Boundary terms in a cluster bound for the two-orbital Kanamori model on the zigzag ladder at n = 15/8

Spin-½ electrons move on an infinite one-dimensional lattice. Each site i also has a second orbital, labelled i′. The bonds are of two types:
  α (first neighbours): j–(j+1), with t = 1, t′ = 0.2
  β (second neighbours): j–(j+2), with t = 0.8, t′ = 0.16
Each site has four bonds.

  H = Σ_bonds [−t T_ij − t′ T_i′j′] + Σ_sites [U d_i + U₂ d_i′ + ε′ n_i′ + U′ n_i n_i′ − J_H(2 S_i·S_i′ + (1/2) n_i n_i′ − P_ii′)],

with T_ij = Σ_σ (c†_iσ c_jσ + h.c.), n_i = n_i↑ + n_i↓, d_i = n_i↑ n_i↓, S_i the spin at i and P_ij = c†_i↑ c†_i↓ c_j↓ c_j↑ + h.c. Here U = 4, U₂ = 4, ε′ = 1, U′ = 2 and J_H = 1. There are n = 15/8 electrons per site, and e is the ground-state energy per site.

Take 3 consecutive sites, numbered 1 to 3. Which equalities between the means of equivalent operators raise its lower bound on e most, starting from equal weights?

Bounds are rounded outwards (lower ones down, upper ones up). Gaps and percentages come from the printed numbers.

Averaging a ground state over the lattice's symmetries keeps its energy and gives equivalent terms equal means. So if a cluster operator h has the same total coefficient, for each type of term, as one cell of H − μ Σ (n_i + n_i′), then e − 1.875μ = ⟨h⟩, which is at least the lowest level λ of h over all sectors of particle number and Sᶻ. Each bound has its own best μ, and a cluster's means refer to a mixture of the lowest states of h with the right density. The cluster has the bonds α 12 23, β 13. Equal weights give
  h = −0.5(T_12 + T_23) − 0.1(T_1′2′ + T_2′3′) − 0.8 T_13 − 0.16 T_1′3′ + (4/3)(d_1 + d_1′ + d_2 + d_2′ + d_3 + d_3′) + 0.5(n_1 n_1′ + n_2 n_2′ + n_3 n_3′) − (2/3)(S_1·S_1′ + S_2·S_2′ + S_3·S_3′) + (1/3)(P_11′ + P_22′ + P_33′) + (1/3)(n_1′ + n_2′ + n_3′) − μ[(1/3)(n_1 + n_1′ + n_2 + n_2′ + n_3 + n_3′)],
and e ≥ 0.4215 at μ ≈ 3.19. The largest sector has 400 states. Some of the means that should agree are (uncertified)
  d_1 0.110, d_2 0.076;
  d_1′ 0.026, d_2′ 0.008;
  n_1 n_1′ 0.853, n_2 n_2′ 0.897;
  S_1·S_1′ 0.108, S_2·S_2′ 0.162;
  n_1 0.867, n_2 0.894.

Upper bounds come from trial states. Uncorrelated sites, filled at random so as to minimize just the on-site terms, have energy 1.75. A Hartree–Fock state in a tripled cell (local spins up to 0.50 per orbital, hardly any net spin) gives e ≤ 1.1684. Matrix-product states of bond dimension 16, 40 and 100 give e ≤ 1.1588, 1.1214 and 1.1049. A gap is the distance from a lower bound to 1.1049, relative to the energy 1.75 − 1.1049 = 0.6451 gained over the uncorrelated sites.

If operators F and G are equivalent in the lattice, a multiple of F − G may be added to h, and the best one forces ⟨F⟩ = ⟨G⟩. Below, operators are averaged over the permutations generated by (1 3). We write X_ij = Σ_σ (c†_iσ c_jσ + h.c.) n_i,−σ and S_ij = ½ c†_i σ c_j + h.c. (σ being the Pauli matrices). For the five types of operator whose means disagree most, among simple ones on up to three orbitals, imposing just the most violated relation gives
  X_21 − X_12, with mean 0.083: e ≥ 0.4328;
  n_1 S_2·S_2′ − n_2 S_1·S_1′, with mean 0.058: e ≥ 0.4515;
  S_1′·S_12 − S_2′·S_12, with mean 0.058: e ≥ 0.4354;
  S_2·S_2′ − S_1·S_1′, with mean 0.054: e ≥ 0.4427;
  n_1′ S_2·S_2′ − n_2′ S_1·S_1′, with mean 0.054: e ≥ 0.4425.
Each step below makes such trials and keeps the best, reoptimizing all coefficients.
step | F | G | ⟨F⟩, ⟨G⟩ before | both after | lower bound | its rise as a share of the starting gap
1 | n_1 S_2·S_2′ | n_2 S_1·S_1′ | 0.151, 0.093 | 0.109 | 0.4515 | 4.4%
2 | X_21 | X_12 | 0.366, 0.279 | 0.300 | 0.4634 | 1.7%
3 | n_1′ d_1 | n_2′ d_2 | 0.107, 0.057 | 0.096 | 0.4848 | 3.1%
4 | n_2′ d_1′ | n_1′ d_2′ | 0.023, 0.005 | 0.017 | 0.4918 | 1.0%
5 | n_2′ T_12 | n_1′ T_12 | 0.781, 0.751 | 0.765 | 0.4984 | 1.0%
6 | S_1′·S_12 | S_2′·S_12 | 0.004, −0.034 | −0.019 | 0.5013 | 0.4%
7 | n_2 n_2′ | n_1 n_1′ | 0.884, 0.860 | 0.867 | 0.5024 | 0.2%
8 | n_1′ S_2·S_2′ | n_2′ S_1·S_1′ | 0.131, 0.125 | 0.127 | 0.5036 | 0.2%
9 | n_2 S_1′·S_2′ | n_1 S_1′·S_2′ | −0.032, −0.042 | −0.023 | 0.5043 | 0.1%
10 | n_1 n_2′ | n_1′ n_2 | 0.882, 0.870 | 0.876 | 0.5047 | 0.1%
11 | P_11′ | P_22′ | −0.004, −0.012 | −0.005 | 0.5060 | 0.2%
12 | X_1′2′ | X_2′1′ | 0.125, 0.109 | 0.117 | 0.5062 | 0.03%

At step 4 the largest mismatch, 0.050 between X_2′1′ and X_1′2′, would have gained 0.0019, against 0.0070 for the one kept. Steps 1, 2, 3, 4, 5, 6, 8, 9, 10 and 12 bring in operators that h did not contain. Rounded to three decimals, the final certificate, at μ = 3.644, adds to h
  0.029(n_1 S_2·S_2′ − n_2 S_1·S_1′) + 0.382(X_21 − X_12) + 0.8(n_1′ d_1 − n_2′ d_2) + 0.978(n_2′ d_1′ − n_1′ d_2′) + 0.147(n_2′ T_12 − n_1′ T_12) + 0.334(S_1′·S_12 − S_2′·S_12) + 0.193(n_2 n_2′ − n_1 n_1′) + 0.45(n_1′ S_2·S_2′ − n_2′ S_1·S_1′) + 0.126(n_2 S_1′·S_2′ − n_1 S_1′·S_2′) + 0.169(n_1 n_2′ − n_1′ n_2) + 0.281(P_11′ − P_22′) + 0.024(X_1′2′ − X_2′1′).
With 0, 1, 2, … electrons the lowest levels are about 0.00, −2.43, −4.58, −5.49, −6.15, −6.326, −6.326, −6.327, −6.13, −4.81, −3.29, −1.27, 1.42. The proved minimum gives e ≥ −6.3267 + 3.644 × 1.875 = 0.5058. A separate certificate, not shown, has less rounded coefficients, and its own minimum over all particle numbers gives 0.5062.

Optimizing the weights of H's terms imposes 7 relations and gives 0.4599. Whole families (on any orbitals, primed or not), with Y_ij = Σ_σ (c†_iσ c_jσ + h.c.)(n_i,−σ − n_j,−σ)² and R_kij = c†_k↑ c†_k↓ (c_i↓ c_j↑ + c_j↓ c_i↑) + h.c., add to that:
family | more relations | lower bound | share of that gap closed
+ X_ij | 6 | 0.4947 | 5.4%
+ n_i d_j | 6 | 0.4903 | 4.7%
+ S_k·S_ij | 6 | 0.4856 | 4.0%
+ d_k S_i·S_j | 6 | 0.4802 | 3.1%
+ n_k S_i·S_j | 6 | 0.4800 | 3.1%
+ the families on up to two orbitals together | 21 | 0.4960 | 5.6%
+ the families on up to three orbitals together | 59 | 0.5094 | 7.7%
The single families' largest mismatches at the optimized weights are X_21 0.370 against X_12 0.271; n_2 d_1 0.064 against n_1 d_2 0.042; S_1′·S_12 0.023 against S_2′·S_12 −0.058; d_1 S_2·S_2′ 0.015 against d_2 S_1·S_1′ 0.007; n_1 S_2·S_2′ 0.134 against n_2 S_1·S_1′ 0.113.
The families n_k n_i n_j, n_k T_ij, n_i n_j, R_kij, d_i d_j, d_k T_ij, T_ij, S_i·S_j, P_ij and Y_ij, with 29 relations in all, gain next to nothing alone and have no row. The last row took 3 s from a warm start, and the twelve chosen relations reach 96% of its gain over their starting point.

The gap 0.5955 of the best bound splits among the terms of H by the difference of their uncertified means:
term | coefficient per site | mean in the bound | in the best trial state | part of the gap
d_i | 4 | 0.09896 | 0.05946 | −0.158
d_i′ | 4 | 0.01529 | 0.00515 | −0.041
S_i·S_i′ | −2 | 0.12670 | 0.16990 | −0.086
T_i′j′ on α bonds | −0.2 | 0.23043 | 0.18268 | 0.010
T_ij on β bonds | −0.8 | 1.35622 | 0.36668 | 0.792
T_i′j′ on β bonds | −0.16 | 0.47905 | 0.05468 | 0.068
Four smaller terms, not listed, make up 0.011.

Result: 0.5094 ≤ e ≤ 1.1049, a gap of 92%. The lower bound comes from adding the families on up to three orbitals together, by a separate certificate that is not shown. The best mean-field energy found, 1.1684, is too high by 0.0635 to 0.6590.